Closed-form bounds for the nonatetraenyl radical in the Hubbard model

The molecule is C₉H₁₁, with the SMILES [CH2]C=CC=CC=CC=C. Its nine carbons, numbered in that order, have one π orbital each, and the eight bonds are 1–2–…–9. The Hamiltonian is H = −t Σ hᵢⱼ + U Σ nᵢ↑nᵢ↓, where hᵢⱼ = Σσ (c†ᵢσ cⱼσ + h.c.) hops along a bond. Here t = 1 and U = 4, so energies are in units of t.

We bracket E₀, the lowest energy of this finite lattice model with nine π electrons, from the bond graph and its spectrum. Working figures are rounded, while bounds come from interval arithmetic.

Bounds are rounded outwards (lower ones down, upper ones up), and working figures to the nearest. Gaps and percentages come from the printed bounds, and a percentage after “at least” is rounded down.

The graph is bipartite, with the five atoms 1, 3, 5, 7 and 9 on one sublattice and four on the other, so by Lieb's theorem the ground state has spin 1/2. Its adjacency matrix A has one zero eigenvalue, and the others are ±x, where y = x² solves y⁴ − 8y³ + 21y² − 20y + 5 = 0. So x = 1.9021, 1.6180, 1.1756 and 0.6180. Dropping the repulsion gives E₀ ≥ −2Σx ≥ −10.628.

At half filling the repulsion equals 2Σ(nᵢ − 1)². Give each atom all of its repulsion and half of each hop. Its d neighbours act as one orbital with hopping √d/2, so that star's lowest energy is 1 − √(1 + d). With two of degree 1 and seven of degree 2, E₀ ≥ −2×0.4143 − 7×0.7321 = −5.9533.

Langer and Mattis's bound splits H − 9 by spin, into two copies of Tσ + Σsᵢ(nᵢσ − ½), where Tσ is one spin's hopping and sᵢ = 2nᵢ,−σ − 1 = ±1 is conserved. With s the diagonal matrix of those signs, each is at least −½tr√(A² + 1 − (As + sA)). Changing sign on one sublattice reverses only the last term, so by concavity it can be dropped:
E₀ ≥ 9 − tr√(A² + 1) ≈ 9 − 2(2.1489 + 1.9021 + 1.5434 + 1.1756) − 1 = −5.5400, and the certified bound is E₀ ≥ −5.541.

For upper bounds, let the two spins fill the negative levels of −A with opposite staggered potentials ±Δ. At Δ = 1.6, with ω = √(x² + Δ²), each eigenvalue ±x contributes −x²/ω to the hopping energy and Δ/ω to the total staggered moment.

x | eigenvalues | ω | x²/ω | Δ/ω
1.9021 | 2 | 2.486 | 1.455 | 0.644
1.6180 | 2 | 2.276 | 1.150 | 0.703
1.1756 | 2 | 1.985 | 0.696 | 0.806
0.6180 | 2 | 1.715 | 0.223 | 0.933
0.0000 | 1 | 1.600 | 0.000 | 1.000

The hopping energy is −7.048, and the moment per atom is m = 0.7969. Each atom's double occupancy is (1 − mᵢ²)/4, and uneven moments only lower the total, so this spin-density wave's repulsion is at most 9(1 − m²) ≈ 3.285, and E₀ ≤ −3.763. A self-consistent unrestricted determinant reaches −3.779, with |n↑ − n↓| = 0.88 (1, 9), 0.77 (3, 4, 5, 6, 7) and 0.76 (2, 8) on the atoms in brackets.

A product of singlets puts the two-electron ground state on 2–3, 4–5, 6–7 and 8–9 (2 − √8 = −0.8284 each), and leaves one electron on atom 1. The other four bonds average to zero, so E₀ ≤ −3.313.

With the unrestricted determinant, −5.541 ≤ E₀ ≤ −3.779, a gap of 47% of that state's binding energy from separate atoms. A Lanczos vector over 15,876 determinants reaches −4.742, so at least 54% of that gap is on the upper side. Redoing the closed-form constructions at other U gives (with a dash where no state binds by more than 1):

U | E₀ ≥ | ≤ spin-density wave | ≤ product of singlets | gap to the best of these
0.5 | −9.684 | −9.519 | −7.062 | 1.7%
1 | −8.849 | −8.423 | −6.246 | 5.1%
2 | −7.466 | −6.356 | −4.944 | 17%
8 | −3.492 | −1.969 | −1.888 | 77%
16 | −1.922 | −0.996 | −0.984 | –